Anticommuting sets for an Ising model with transverse fields on some sites on an open ladder of three rungs

Each site has a spin ½ with Pauli matrices X, Y, Z, and a string is a product of these. Enclose the lowest eigenvalue E₀ of
  (a) H = Z₁Z₂ + Z₁Z₃ + Z₂Z₄ + Z₃Z₄ + Z₃Z₅ + Z₄Z₆ + Z₅Z₆ − X₃ − 2X₄
  (b) H = −2Z₁Z₂ − 2Z₁Z₃ − 2Z₂Z₄ − 2Z₃Z₄ − 2Z₃Z₅ − 2Z₄Z₆ − 2Z₅Z₆ − 4X₁ − 4X₃ − 3X₄
  (c) H = −2Z₁Z₂ − 3Z₁Z₃ − 3Z₂Z₄ − 3Z₃Z₄ − 3Z₃Z₅ − 3Z₄Z₆ − 2Z₅Z₆ − X₅ − 2X₆

Bounds are rounded outwards (lower ones down, upper ones up). Percentages come from the rounded numbers as printed.

(a) Giving each term its own lowest eigenvalue, E₀ ≥ −10. These terms anticommute:
  Z₁Z₃ with X₃
  Z₂Z₄ with X₄
  Z₃Z₄ with X₃, X₄
  Z₃Z₅ with X₃
  Z₄Z₆ with X₄
A sum Σ aP of mutually anticommuting strings squares to Σ a², so it is at least −√(Σ a²). Splitting the terms into such groups,
  −X₃ + Z₁Z₃ ≥ −√(1 + 1) = −√2
  −2X₄ + Z₂Z₄ ≥ −√(4 + 1) = −√5
  Z₁Z₂ + Z₃Z₄ + Z₃Z₅ + Z₄Z₆ + Z₅Z₆ ≥ −5 (term by term)
and E₀ ≥ −5 − √2 − √5 ≥ −8.6503.

Putting a = ⟨P⟩ gives Σ⟨P⟩² ≤ 1 on any such set. These inequalities can be added with weights, even where the sets overlap. The weighted sets
  1 × {Z₁Z₂}
  1 × {Z₁Z₃, X₃}
  1 × {Z₂Z₄, X₄}
  1 × {Z₃Z₄, X₄}
  1 × {Z₃Z₅, X₃}
  1 × {Z₄Z₆, X₄}
  1 × {Z₅Z₆}
add up to ⟨Z₁Z₂⟩² + ⟨Z₁Z₃⟩² + ⟨Z₂Z₄⟩² + ⟨Z₃Z₄⟩² + ⟨Z₃Z₅⟩² + ⟨Z₄Z₆⟩² + ⟨Z₅Z₆⟩² + 2⟨X₃⟩² + 3⟨X₄⟩² ≤ 7. By Cauchy–Schwarz, with each squared coupling divided by its coefficient in that sum,
  ⟨H⟩² ≤ 7·(1 + 1 + 1 + 1 + 1 + 1 + 1 + 1/2 + 4/3) = 371/6,
so E₀ ≥ −7.8635.

For an upper bound, take these blocks side by side (unnormalized, with Z = 1 on ↑):
  |↑↓↑⟩ + 6|↑↓↓⟩ on sites 1, 2 and 3, with ⟨Z₂⟩ = ⟨Z₁Z₂⟩ = −1, ⟨X₃⟩ = 12/37, ⟨Z₃⟩ = ⟨Z₁Z₃⟩ = −35/37
  3|↑↑↓⟩ + |↓↑↓⟩ on sites 4, 5 and 6, with ⟨X₄⟩ = 3/5, ⟨Z₄⟩ = 4/5, ⟨Z₅⟩ = 1, ⟨Z₄Z₆⟩ = −4/5, ⟨Z₅Z₆⟩ = −1
A term's mean is the product of its parts' means in the blocks. This gives ⟨H⟩ = −1 − 35/37 + (−1)·(4/5) + (−35/37)·(4/5) − 35/37 − 4/5 − 1 − 12/37 − 2·(3/5) = −1438/185 ≤ −7.7729.

Hence −7.8635 ≤ E₀ ≤ −7.7729, a gap of 1.2% of the trial energy's depth below the spectrum's mean (at 0). Numerically (uncertified) E₀ ≈ −7.7807, so the lower bound has 91% of the slack.

(b) Term by term, E₀ ≥ −25. These terms anticommute:
  Z₁Z₂ with X₁
  Z₁Z₃ with X₁, X₃
  Z₂Z₄ with X₄
  Z₃Z₄ with X₃, X₄
  Z₃Z₅ with X₃
  Z₄Z₆ with X₄
Grouping the terms,
  −4X₁ − 2Z₁Z₂ ≥ −√(16 + 4) = −2√5
  −4X₃ − 2Z₁Z₃ ≥ −√(16 + 4) = −2√5
  −3X₄ − 2Z₂Z₄ ≥ −√(9 + 4) = −√13
  −2Z₃Z₄ − 2Z₃Z₅ − 2Z₄Z₆ − 2Z₅Z₆ ≥ −8 (term by term)
and E₀ ≥ −8 − 4√5 − √13 ≥ −20.5499.

The weighted sets
  3 × {Z₁Z₂, X₁}
  3 × {Z₁Z₃, X₁}
  3 × {Z₂Z₄, X₄}
  3 × {Z₃Z₄, X₃}
  3 × {Z₃Z₅, X₃}
  3 × {Z₄Z₆, X₄}
  2 × {Z₅Z₆}
add up to 3⟨Z₁Z₂⟩² + 3⟨Z₁Z₃⟩² + 3⟨Z₂Z₄⟩² + 3⟨Z₃Z₄⟩² + 3⟨Z₃Z₅⟩² + 3⟨Z₄Z₆⟩² + 2⟨Z₅Z₆⟩² + 6⟨X₁⟩² + 6⟨X₃⟩² + 6⟨X₄⟩² ≤ 20. By Cauchy–Schwarz,
  ⟨H⟩² ≤ 20·(4/3 + 4/3 + 4/3 + 4/3 + 4/3 + 4/3 + 4/2 + 16/6 + 16/6 + 9/6) = 1010/3,
so E₀ ≥ −18.3485.

For an upper bound, take these blocks side by side:
  5|↑↑↑⟩ + 2|↑↑↓⟩ + 2|↓↑↑⟩ + |↓↑↓⟩ on sites 1, 2 and 3, with ⟨X₁⟩ = ⟨X₃⟩ = ⟨Z₃⟩ = ⟨Z₁Z₂⟩ = 12/17, ⟨Z₂⟩ = 1, ⟨Z₁Z₃⟩ = 9/17
  4|↑↑↑⟩ + |↓↑↑⟩ on sites 4, 5 and 6, with ⟨X₄⟩ = 8/17, ⟨Z₄⟩ = ⟨Z₄Z₆⟩ = 15/17, ⟨Z₅⟩ = ⟨Z₅Z₆⟩ = 1
This gives ⟨H⟩ = −2·(12/17) − 2·(9/17) − 2·(15/17) − 2·(12/17)·(15/17) − 2·(12/17) − 2·(15/17) − 2 − 4·(12/17) − 4·(12/17) − 3·(8/17) = −5120/289 ≤ −17.7162.

Hence −18.3485 ≤ E₀ ≤ −17.7162, a gap of 3.6% of the trial energy's depth below the spectrum's mean (at 0). Numerically E₀ ≈ −17.8007, so the lower bound has 87% of the slack.

(c) Term by term, E₀ ≥ −22. These terms anticommute:
  Z₃Z₅ with X₅
  Z₄Z₆ with X₆
  Z₅Z₆ with X₅, X₆
Grouping the terms,
  −X₅ − 3Z₃Z₅ ≥ −√(1 + 9) = −√10
  −2X₆ − 3Z₄Z₆ ≥ −√(4 + 9) = −√13
  −2Z₁Z₂ − 3Z₁Z₃ − 3Z₂Z₄ − 3Z₃Z₄ − 2Z₅Z₆ ≥ −13 (term by term)
and E₀ ≥ −13 − √10 − √13 ≥ −19.7679.

The weighted sets
  2 × {Z₁Z₂}
  3 × {Z₁Z₃}
  3 × {Z₂Z₄}
  3 × {Z₃Z₄}
  3 × {Z₃Z₅, X₅}
  3 × {Z₄Z₆, X₆}
  2 × {Z₅Z₆, X₆}
add up to 2⟨Z₁Z₂⟩² + 3⟨Z₁Z₃⟩² + 3⟨Z₂Z₄⟩² + 3⟨Z₃Z₄⟩² + 3⟨Z₃Z₅⟩² + 3⟨Z₄Z₆⟩² + 2⟨Z₅Z₆⟩² + 3⟨X₅⟩² + 5⟨X₆⟩² ≤ 19. By Cauchy–Schwarz,
  ⟨H⟩² ≤ 19·(4/2 + 9/3 + 9/3 + 9/3 + 9/3 + 9/3 + 4/2 + 1/3 + 4/5) = 5738/15,
so E₀ ≥ −19.5585.

For an upper bound, take these blocks side by side:
  |↓↓↑⟩ + 7|↓↓↓⟩ on sites 1, 3 and 5, with ⟨Z₁⟩ = ⟨Z₃⟩ = −1, ⟨X₅⟩ = 7/25, ⟨Z₅⟩ = −24/25, ⟨Z₁Z₃⟩ = 1, ⟨Z₃Z₅⟩ = 24/25
  |↓↓↑⟩ + 5|↓↓↓⟩ on sites 2, 4 and 6, with ⟨Z₂⟩ = ⟨Z₄⟩ = −1, ⟨X₆⟩ = 5/13, ⟨Z₆⟩ = −12/13, ⟨Z₂Z₄⟩ = 1, ⟨Z₄Z₆⟩ = 12/13
This gives ⟨H⟩ = −2·(−1)·(−1) − 3 − 3 − 3·(−1)·(−1) − 3·(24/25) − 3·(12/13) − 2·(−24/25)·(−12/13) − 7/25 − 2·(5/13) = −6328/325 ≤ −19.4707.

Hence −19.5585 ≤ E₀ ≤ −19.4707, a gap of 0.45% of the trial energy's depth below the spectrum's mean (at 0). Numerically E₀ ≈ −19.4888, so the lower bound has 79% of the slack.